Quantum Max Cut on a tube of 4 stacked triangles, with weights

On 12 qubits, hᵢⱼ = (1 − SWAPᵢⱼ)/2 projects on a singlet. Bound the top eigenvalue λ of Σ w hᵢⱼ over the 21 edges:
w = 3 on 4–5, 4–6, 5–6, 7–8, 7–9, 8–9
w = 2 on 1–2, 1–3, 1–4, 2–3, 2–5, 3–6, 7–10, 8–11, 9–12, 10–11, 10–12, 11–12
w = 1 on 4–7, 5–8, 6–9

Bounds are rounded outwards (lower ones down, upper ones up). Percentages come from the printed bounds, and the share of λ that the matching achieves is rounded down.

Any state's score bounds λ from below. A maximum cut, {1,5,6,7,11,12} | {2,3,4,8,9,10}, misses 2–3, 5–6, 8–9, 11–12, and scores 35/2 as a product state. Singlets on the matching 1–3, 2–5, 4–6, 7–8, 9–12, 10–11 leave 1/4 on the other edges, and score 14 + 31/4 = 21.75.

From above, a star of d edges has Σh ≤ (d+1)/2, so the positive parts of 2⟨h⟩ − 1 form a fractional matching. Its dual, yᵢ + yⱼ ≥ w with y = 3/2 on {4…9} and 1 on {1,2,3,10,11,12}, gives λ ≤ (45 + 15)/2 = 30.

Squares of Hermitian operators are nonnegative, and expand by h² = h and {hᵢⱼ, hᵢₖ} = (hᵢⱼ + hᵢₖ − hⱼₖ)/2. Images are under the 12 symmetries generated by (2 3)(5 6)(8 9)(11 12), (1 2)(4 5)(7 8)(10 11) and (1 10)(2 11)(3 12)(4 7)(5 8)(6 9).
  (8 − 5h₁,₄ − 3(h₄,₅ + h₄,₆) − h₄,₇)² = 64 − 37.5h₁,₄ − 25.5(h₄,₅ + h₄,₆) − 9.5h₄,₇ − 7.5(h₁,₅ + h₁,₆) − 2.5h₁,₇ − 4.5h₅,₆ − 1.5(h₅,₇ + h₆,₇), weight 8, 6 images
  (3 − 2(h₁,₂ + h₁,₃ + h₂,₃))² = 9 − 6(h₁,₂ + h₁,₃ + h₂,₃), weight 50, 2 images
  (3 − 2(h₄,₅ + h₄,₆ + h₅,₆))² = 9 − 6(h₄,₅ + h₄,₆ + h₅,₆), weight 1, 2 images
The weighted sum is ≥ 0, with constant 6×8×64 + 2×50×9 + 2×9 = 3990. Dropping non-edges, each coefficient of −h should reach 150w:
  1–2, 1–3, 2–3, 10–11, 10–12, 11–12: 50×6 = 300
  1–4, 2–5, 3–6, 7–10, 8–11, 9–12: 8×37.5 = 300
  4–5, 4–6, 5–6, 7–8, 7–9, 8–9: 2×8×25.5 + 8×4.5 + 6 = 450
  4–7, 5–8, 6–9: 2×8×9.5 = 152
So λ ≤ 3990/150 = 26.6.

Diagonalization certifies 24.88162 ≤ λ ≤ 24.88163. Measured from the lower end, the stars are 21% off and these squares 6.9%. At level k of a hierarchy, a semidefinite program finds the best sum of squares of degree-k polynomials in Paulis or swaps:
  Pauli level 1 (10 moments): λ ≤ 33.7501, 36% off
  swap level 1 (160 moments, 0.1 s): λ ≤ 25.0304, 0.60% off
  Pauli level 2 (160 moments, 0.2 s): λ ≤ 24.9413, 0.24% off
  swap level 1 plus products of two edges (790 moments, 2 s): λ ≤ 24.88163, <0.001% off

Uncertified ⟨h⟩ at swap level 1 (in brackets, the top eigenstate), for one edge of each symmetry class: 0.47 (0.47) on 1–2, 0.80 (0.82) on 1–4, 0.47 (0.47) on 4–5, 0.42 (0.34) on 4–7.

Total spin 6 scores 0. For each lower total spin S, the top eigenvalue, and its bound from swap level 1 with ⟨hS²⟩ = S(S+1)⟨h⟩ imposed:
  S = 5, irrep [11,1], dimension 12 − 1 = 11: x/2 ≈ 6.851, where x² − 21x + 100 = 0; bound 7.239
  S = 4, irrep [10,2], dimension 66 − 12 = 54: 12.851; bound 13.435
  S = 3, irrep [9,3], dimension 220 − 66 = 154: 17.139; bound 18.222
  S = 2, irrep [8,4], dimension 495 − 220 = 275: 20.747; bound 21.753
  S = 1, irrep [7,5], dimension 792 − 495 = 297: 23.058; bound 24.065
  S = 0, irrep [6,6], dimension 924 − 792 = 132: 24.882; bound 25.030
Only S = 0 has a bound reaching λ.

By the printed squares alone, the matching achieves 21.75/26.6 ≥ 81.7% of λ.